CH₃ torsion in 1,1-difluoroethane: the A–E splitting

The CH₃ group of 1,1-difluoroethane (SMILES CC(F)F) turns about its C–C bond. In cm⁻¹, on 2π-periodic functions,

H = −5.53 d²/dφ² + V, V = 1149(1 − cos 3φ)/2 − 2(1 − cos 6φ)/2.

V was fitted to MP2/def2-TZVPP energies along a relaxed scan, and F = 5.53 comes from the reduced moment of inertia; the rounded numbers define H.

H mixes the waves exp(imφ) only within a class of m modulo 3. Let E_A and E_E be the lowest levels for m ≡ 0 and m ≡ 1, and bound δ = E_E − E_A. All claims are about this model, not about experiment.

Bounds, including derived ones, are rounded outwards (lower ones down, upper ones up). Widths, ratios and the difference of two Ritz values come from the printed numbers.

With c = cos 3φ, V = 572.5 − 574.5c + 2c² ≥ 0. The positive function exp(bc) has local energy Hψ/ψ = V + 49.77(bc − b²(1 − c²)). At b = 2.27 that is 316.0402 − 461.5221c + 258.4598c², least at c = 0.893, so by Barta's inequality both levels are at least 110.00.

In plane waves the diagonal is 5.53m² + 573.5, and m is coupled to m ± 3 by −287.25 and to m ± 6 by 0.5. For E_E keep the 5 waves m = −5, −2, 1, 4, 7, whose diagonal entries are 711.75, 595.62, 579.03, 661.98, 844.47. The lowest eigenvector of this block is about (0.274, 0.556, 0.631, 0.433, 0.173), and gives E_E ≤ 129.0.

Since V ≥ 0 and E_E ≤ 129, on the omitted waves H − E_E is at least the diagonal matrix 5.53m² − 129, which is 224.92 at m = −8, 424 at m = 10, 540.13 at m = −11 and 805.57 at m = 13, and larger beyond. Eliminating them (a Schur complement) therefore takes at most Σₘ H_am H_mb/(5.53m² − 129) from the block, as a matrix in a and b. The corners lose 287.25²/224.92 + 0.5²/540.13 = 366.85 at m = −5 and 287.25²/424 + 0.5²/805.57 = 194.61 at m = 7; the off-diagonal entries beside them lose −0.639 and −0.339, and the diagonal loses 0.00111 at m = −2 and 0.000590 at m = 4. With 62.1 subtracted from its diagonal, the lowered block has the positive pivots 282.8, 243.0, 178.6, 139.8, 2.4. So E_E ≥ 62.1.

Keeping more waves of least |m| in each class gives (fewer than 3 do not bound δ, and are left out):

waves | E_A | E_E | δ | width/final δ | time
3 | [−10570, 192] | ≤ 196.0 | no bound | – | 5 ms
5 | [89.9, 127.0] | [62.1, 129.0] | [−65, 40] | 9600000 | 10 ms
7 | [115.1, 117.0] | [114.5, 117.4] | [−2.5, 2.3] | 440000 | 30 ms
9 | [115.993, 116.053] | [115.97, 116.08] | [−0.09, 0.09] | 16000 | 40 ms
11 | [116.0133, 116.0146] | [116.0129, 116.0155] | [−0.0017, 0.0022] | 360 | 60 ms
13 | [116.013641, 116.013656] | [116.013648, 116.013682] | [−0.8×10⁻⁵, 4.1×10⁻⁵] | 4.5 | 90 ms
15 | [116.01364464, 116.01364475] | [116.01365553, 116.01365582] | [1.078×10⁻⁵, 1.118×10⁻⁵] | 0.037 | 100 ms
17 | [116.01364465719, 116.01364465767] | [116.0136555786, 116.0136555802] | [1.09209×10⁻⁵, 1.09231×10⁻⁵] | 0.00020 | 200 ms
19 | [116.01364465725, 116.01364465726] | [116.01365557884, 116.01365557886] | [1.092158×10⁻⁵, 1.092161×10⁻⁵] | 2.7×10⁻⁶ | 300 ms

With 3 waves the omitted floor, 138.25 at |m| = 5, is not above the rounded upper bound 196, so E_E has no Schur bound. Barta's bound misses E_A by 6.0, or 550000 times δ, and the Schur bound overtakes it with 7 waves. The two levels' brackets separate with 15 waves. The difference of two Ritz values is no bound: with 13 waves it is 2.6×10⁻⁵. For 1,1-difluoroethane the splitting is 327.42 to 327.43 kHz, 1.97×10⁻⁶ of the free rotor's value 5.53 cm⁻¹.

Changing one thing at a time:

change | waves | E_A | δ | lower end/1.092158×10⁻⁵
CD₃ (F = 2.93) | 23 | [85.081, 85.082] | [7.220×10⁻⁹, 7.221×10⁻⁹] | 0.000661
CT₃ (F = 2.06) | 27 | [71.567, 71.568] | [4.136×10⁻¹¹, 4.137×10⁻¹¹] | 3.79×10⁻⁶
cos 6φ term dropped | 19 | [116.36, 116.37] | [1.07620×10⁻⁵, 1.07621×10⁻⁵] | 0.985
coefficient 1149 lowered to 980 | 17 | [106.83, 106.84] | [4.199×10⁻⁵, 4.200×10⁻⁵] | 3.84
coefficient 1149 raised to 1300 | 19 | [123.65, 123.66] | [3.532×10⁻⁶, 3.533×10⁻⁶] | 0.323

Without the term in cos 6φ H is Mathieu's operator with q = 1149/49.77 ≈ 23.0862. The deep-well formula 298.62·√(2/π)·q^(3/4)·exp(−4√q) gives 1.129×10⁻⁵, which is 1.05 times the certified 1.07620×10⁻⁵.

Gaps and ratios use the printed bounds unless stated. Intermediate decimals and uncertified values are each rounded from full precision. The final splitting is the row with 19 waves.